Two strictly correlated electrons in a dome-shaped dot with a dome-shaped core

In the continuous plane, two electrons have a density ρ that is the sum of a part ∝ (1 − r²/4) for r < 2, holding 0.8, and a part ∝ (1 − r²/16)^(3/2) for r < 4, holding 1.2. Pairs at distance d repel with w = 1/d. V is the least mean repulsion of any plan, a joint distribution of the two positions with density ρ.

Bounds on the repulsion are rounded outwards (lower ones down, upper ones up). Gaps come from the printed numbers.

The distance is at most r₁ + r₂, with equality on opposite sides of the centre. Its mean is therefore at most ∫rρ ≈ 0.8·(16/15) + 1.2·1.963 ≈ 3.209, and as w is falling and convex, V ≥ w(∫rρ) ≥ 0.311. Placing the second electron at −r₁ gives V ≤ ∫ρ/(4r) ≤ 0.488. Convexity also makes it best to match small radii with large ones, since swapping partners brings two distances closer together whenever one pair has both larger radii. With N(r) the mean number within r, the optimal plan has N(r₁) = t and N(r₂) = 2 − t, for t uniform in (0, 1). The two radii meet at r = 1.47.

To bound its energy, cut t into K equal slices. Since w is convex, a pair's mean repulsion in a slice is at least w at its mean distance (Jensen), and at most the chord of w there, drawn across all distances that the positions' ranges allow (w at the least, if they are unbounded). For K = 5, with the chords from unrounded radii:
t | inner radius | outer radius | mean distance | repulsion ≥ | ≤
0 to 0.2 | 0 to 0.594 | 2.86 to 4.00 | 0.3931 + 3.218 | 0.2769 | 0.2925
0.2 to 0.4 | 0.594 to 0.857 | 2.39 to 2.86 | 0.7317 + 2.614 | 0.2988 | 0.3026
0.4 to 0.6 | 0.857 to 1.07 | 1.97 to 2.39 | 0.9680 + 2.175 | 0.3181 | 0.3215
0.6 to 0.8 | 1.07 to 1.27 | 1.69 to 1.97 | 1.1754 + 1.8189 | 0.3339 | 0.3362
0.8 to 1 | 1.27 to 1.47 | 1.47 to 1.69 | 1.37402 + 1.57934 | 0.3385 | 0.3403

Averaging over the slices, with the last upper bound standing for V in gap/V:
K | V ≥ | V ≤ | gap/V | time
1 | 0.311 | 0.464 | 49% | <0.01 s
2 | 0.312 | 0.346 | 11% | <0.01 s
5 | 0.31324 | 0.31862 | 1.7% | <0.01 s
20 | 0.31339 | 0.31378 | 0.12% | 0.03 s
100 | 0.3134029 | 0.3134214 | 0.0059% | 0.1 s
500 | 0.31340331 | 0.31340429 | 0.00031% | 0.7 s

The dual certificate is the Kantorovich potential u, with u′(r) = w′(r + f), where f is the partner's radius, and u(∞) = 0. Then u(r₁) + u(r₂) − w(d) is greatest on the plan, where it equals 0.608, so V = ∫ρu − 0.608. Uncertified values:
r | N(r) | f | w(r + f) | u(r) | u(f)
0.13 | 0.010 | 3.695 | 0.261 | 0.599 | 0.270
0.29 | 0.049 | 3.40 | 0.271 | 0.588 | 0.291
0.51 | 0.149 | 3.01 | 0.284 | 0.571 | 0.321
0.73 | 0.296 | 2.62 | 0.299 | 0.553 | 0.354
0.91 | 0.446 | 2.287 | 0.313 | 0.536 | 0.385
1.1 | 0.625 | 1.93 | 0.330 | 0.516 | 0.422
1.2 | 0.724 | 1.782 | 0.335 | 0.505 | 0.438
1.4 | 0.926 | 1.55 | 0.339 | 0.482 | 0.465
1.5 | 1.025 | 1.45 | 0.339 | 0.471 | 0.477
1.8 | 1.290 | 1.186 | 0.335 | 0.436 | 0.506
2.4 | 1.607 | 0.849 | 0.308 | 0.374 | 0.542
3 | 1.848 | 0.515 | 0.284 | 0.322 | 0.571